Two electrons in a prolate quantum dot

Two electrons in a trap with frequencies 2, 2 and 1 have the relative Hamiltonian H = p² + ¼[4(x² + y²) + z²] + λ/r on ℝ³, in oscillator units, with λ = 20. E₁ ≤ E₂ ≤ … are its singlet levels that are odd in z, with angular momentum 1 about that axis.

Bounds, including ρ, are rounded outwards (lower ones down, upper ones up). Gaps come from the printed numbers.

At λ = 0, the levels (i + ½) + 2(j + 1), with i odd and j = 1, 3, …, begin with 5.5 at (1, 1), 7.5 at (3, 1), 9.5 at (1, 3), 9.5 at (5, 1), 11.5 at (3, 3), 11.5 at (7, 1), 13.5 at (1, 5), 13.5 at (5, 3), 13.5 at (9, 1) and 15.5 at (3, 5). The tangent 20/r ≥ 30/3.53 − 10r²/3.53³ takes 0.90936 off each squared trap frequency, leaving modes 0.3011 and 1.7580. So E₁ ≥ 12.466 from 8.4986 + 1.5 × 0.3011 + 2 × 1.7580 and E₂ ≥ 13.068 from 8.4986 + 3.5 × 0.3011 + 2 × 1.7580.

Trial functions are rᵏ Y(l, m = 1) exp(−0.35r²), with θ the angle from the z axis and |l| ≤ k ≤ D. H sends rᵏ to [l(l + 1) − k(k + 1)]rᵏ⁻² + λrᵏ⁻¹ + (1.4k + 2.1)rᵏ + (0.51 − 0.75 cos²θ)rᵏ⁺², and between l = 2, 4 and 6, cos²θ has diagonal 3/7, 37/77, 27/55 and couplings √(8/147) and √(280/4719).

Levels rise with λ, and if Eₙ₊₁ ≥ ρ, a state with mean η < ρ and variance σ² proves Eₙ ≥ η − σ²/(ρ − η). So start from E₁₀ ≥ 15.5, and raise λ while the Ritz value of E₉ (D = 28) stays under that.
λ | Ritz values just below η | η − σ²/(ρ − η) | from here on
4.5 | 12.90, 13.17, 14.78, 14.98 | 15.2809 − (6.8×10⁻⁸)/(15.5 − 15.2809) | E₉ ≥ 15.28
5 | 11.62, 13.06, 13.35, 14.92 | 15.1375 − (5.2×10⁻⁷)/(15.28 − 15.1375) | E₈ ≥ 15.137
5.5 | 11.40, 11.82, 13.21, 13.53 | 15.0647 − (4.7×10⁻⁷)/(15.137 − 15.0647) | E₇ ≥ 15.064
9.5 | 11.14, 12.72, 13.32, 14.41 | 14.916002 − (5.605×10⁻⁸)/(15.064 − 14.916002) | E₆ ≥ 14.916
11 | 10.16, 11.67, 13.21, 13.84 | 14.8546 − (8.3×10⁻⁸)/(14.916 − 14.8546) | E₅ ≥ 14.854
13.5 | 11.02, 12.52, 14.01 | 14.6805 − (4.1×10⁻⁹)/(14.854 − 14.6805) | E₄ ≥ 14.68
15.5 | 11.68, 13.17 | 14.6320 − (1.2×10⁻⁸)/(14.68 − 14.6320) | E₃ ≥ 14.631
20 | 13.05 | 14.5713 − (2.0×10⁻⁹)/(14.631 − 14.5713) | E₂ ≥ 14.571

At λ = 20, take ρ = 14.571. The same inequality, Temple's, now bounds E₁ from the unrounded η and σ². E₁'s gap is relative to its Coulomb shift 7.55.
D | functions | E₁ | σ² for E₁ | gap | time
4 | 4 | [10.64, 13.92] | 2.1 | 43% | 5 ms
6 | 9 | [12.58, 13.31] | 0.91 | 9.7% | 7 ms
8 | 16 | [12.89, 13.12] | 0.32 | 3.0% | 10 ms
12 | 36 | [13.0463, 13.0551] | 0.013 | 0.12% | 20 ms
16 | 64 | [13.05376, 13.05388] | 0.00017 | 0.0016% | 30 ms
24 | 144 | [13.053865803, 13.053865808] | 6.1×10⁻⁹ | 6.6×10⁻⁸% | 90 ms
For E₁ alone, ρ = 13.068 would have served too. E₁'s trial state has weights 0.3969, 0.4210, 0.1479, 0.0295, 0.0041, 0.0005 in l = 2, 4, 6, 8, 10, 12, and under 0.0001 in each other l.